The 5gφ level of FBe¹²⁺ at R = 4 bohr

An electron in ℝ³ has H = −½Δ − 9/r_A − 4/r_B in atomic units, with A and B fixed 4 apart. In ξ = (r_A+r_B)/4 and η = (r_B−r_A)/4, 5gφ has axial angular momentum m = 3, no node in ξ and one node in η. We enclose the 5gφ eigenvalue E.

Bounds are rounded outwards (lower ones down, upper ones up). Gaps and percentages come from the printed numbers, unless stated otherwise.

At R = 0 the level is the 5g state of charge 13, at −169/50. 4fφ and 5gφ never cross, so at large R they end at −81/32 (n = 4 on A) and −81/50 (n = 5 on A), 5gφ with parabolic numbers n₁ = 0, n₂ = 1.

With E = −(1/8)p², 2r_Ar_B(H−E) splits into
X = −∂(ξ²−1)∂ + 9/(ξ²−1) + p²(ξ²−1) − 52ξ on ξ > 1 and Y = −∂(1−η²)∂ + 9/(1−η²) + p²(1−η²) − 20η on |η| < 1.
Let α be X's lowest eigenvalue, and β Y's second. Both grow with p, and they cancel at the p of 5gφ. So any p and λ with α ≥ λ ≥ −β prove E ≥ −(1/8)p², and the reverse inequalities prove the reverse.

For a lower bound take p = 4.64 and λ = −35, and put ν = 52/2p = 325/58 and x = 9.28(ξ−1). Expand in Laguerre functions, f = x^(3/2) e^(−x/2) Σ cₖLₖ⁽³⁾(x), whose squared norms go as the binomials C(k+3,3). X is the diagonal 18.56(k+2) − ν(ν−1) − 52, plus D†D with D = x d/dx + x/2 − 267/58, minus 41.76/(x+18.56). D†D is a sum of squares that link neighbouring k. The last term is −9/4 plus more squares, since f²x/(x+18.56) is the minimum of (f−d)² + xd²/18.56 over a second series d with coefficients dₖ. Dropping the squares that reach k ≥ 3 can only lower X + 35. It leaves a diagonal tail ≥ 47.7 and this form, exact in the proof and rounded here:
−7.925c₀² + 42.54c₁² + 291.9c₂² + (3.103c₀ + 4c₁)² + 4(2.103c₁ + 5c₂)² + 2.25(c₀ − d₀)² + 9(c₁ − d₁)² + 22.5(c₂ − d₂)² + 0.4849(d₀ − d₁)² + 2.425(d₁ − d₂)².
Gaussian elimination, here and below on the exact form, gives the pivots 2.73 (d₀), 2.11 (c₀), 11.7 (d₁), 8.27 (c₁), 24.2 (d₂), 191 (c₂). Each negative one counts an eigenvalue under λ, and with no negative pivot, α ≥ −35.

On series Σ (2l+1)uₗPₗ⁽³⁾(η) of associated Legendre functions, Y − 35 has the form Σ C(l+3,6)[(2l+1)(l²+l−55)uₗ² + 20(l+4)(uₗ−uₗ₊₁)² + 21.5296(l+4)(l+5)(uₗ−uₗ₊₂)²/(2l+3)]. Dropping the squares that reach l ≥ 10 leaves a tail ≥ 55 and this symmetric 7×7 band matrix:
l | diagonal | to l+1 | to l+2 | pivot
3 | −27.04 | −140 | −134.0 | −27.0
4 | 41.45 | −1120 | −986.4 | 766
5 | 2767 | −5040 | −4173 | 3194
6 | 21893 | −16800 | −13262 | 10843
7 | 105429 | −46200 | −35106 | 46400
8 | 303860 | −110880 | – | 164206
9 | 760446 | – | – | 561721
With one negative pivot, β ≥ 35 and E ≥ −(1/8)(4.64)² ≥ −2.692.

For an upper bound keep every square, but set the coefficients with k ≥ 3 or l ≥ 10 to zero, which can only raise α and β. At p = 4.6, λ = −35.3 and ν = 130/23, X + 35.3 gives
−8.445c₀² + 39.82c₁² + 283.6c₂² + (3.152c₀ + 4c₁)² + 4(2.152c₁ + 5c₂)² + 10(1.152c₂)² + 2.25(c₀ − d₀)² + 9(c₁ − d₁)² + 22.5(c₂ − d₂)² + 0.4891(d₀ − d₁)² + 2.446(d₁ − d₂)² + 7.337d₂²,
which is about −1.0 at (d₀, c₀, d₁, c₁, d₂, c₂) = (5, 6, −1, −1, 0, 0), so α < −35.3. Y − 35.3 gives Σ C(l+3,6)[(2l+1)(l²+l−55.3)uₗ² + 20(l+4)(uₗ−uₗ₊₁)² + 21.16(l+4)(l+5)(uₗ−uₗ₊₂)²/(2l+3)]:
l | diagonal | to l+1 | to l+2 | pivot
3 | −31.44 | −140 | −131.7 | −31.4
4 | 5.613 | −1120 | −969.5 | 629
5 | 2601 | −5040 | −4102 | 2700
6 | 21320 | −16800 | −13035 | 7096
7 | 103810 | −46200 | −34503 | 4442
8 | 381542 | −110880 | – | −1.61×10⁶
9 | 1.164×10⁶ | – | – | 1.33×10⁶
With 2 negative pivots, β < 35.3 and E < −2.645.

Keeping N Laguerre and L Legendre terms, and tuning p, gives these bounds on E. The spreads are the distances between the two bounds on α, and on β, at the true p.
N | L | α spread | β spread | lower | upper | gap/(−E) | time
0 | 0 | – | – | −7.54 | none | – | 6 ms
2 | 3 | 0.5 | 16 | −3.95 | −2.52 | 54% | 8 ms
2 | 5 | 0.5 | 5 | −2.96 | −2.64 | 12% | 8 ms
3 | 7 | 0.004 | 0.09 | −2.6699 | −2.6647 | 0.20% | 10 ms
3 | 9 | 0.004 | 0.0006 | −2.66521 | −2.66498 | 0.0086% | 10 ms
4 | 11 | 2×10⁻⁷ | 2×10⁻⁶ | −2.665027950 | −2.665027855 | 3.6×10⁻⁶% | 9 ms
The first row, with no squares, solves 8p + 26/p − 676/p² = 54.25. With long cuts but one whole group of squares omitted, the bound is −4.37 without p²(1−η²) (64% too low), −4.00 without 20(1−η) (50% too low), −3.01 without D†D (13% too low) and −2.691 without the differences of the dₖ (0.97% too low).

Uncertified, the eigenfunctions of X and Y for 5gφ have ⟨ξ⟩ = 1.597, ⟨ξ²⟩ = 2.631, ⟨η⟩ = 0.178 and ⟨η²⟩ = 0.210. So ⟨1/r_A⟩ = (1/2)(1.597 + 0.178)/(2.631 − 0.210) = 0.367, ⟨1/r_B⟩ = (1/2)(1.597 − 0.178)/(2.631 − 0.210) = 0.293. Their unrounded values give ⟨−½Δ⟩ = 1.81 and, by the virial theorem, dE/dR = 0.21.

Changing the number of ξ nodes from 0, cuts that reach a gap of 0.01% before rounding give:
level | ξ, η nodes | p | N | L | E
5gφ | 0, 1 | 4.6 | 3 | 9 | [−2.6653, −2.6649]
6gφ | 1, 1 | 3.9 | 5 | 8 | [−1.9311, −1.9309]
7gφ | 2, 1 | 3.4 | 6 | 8 | [−1.4607, −1.4606]
8gφ | 3, 1 | 3.0 | 7 | 7 | [−1.1426, −1.1424]
9gφ | 4, 1 | 2.7 | 9 | 7 | [−0.91764, −0.91759]
Written as −169/(2(n−δ)²), their midpoints have the quantum defects δ ≈ −0.631, −0.615, −0.606, −0.600 and −0.596.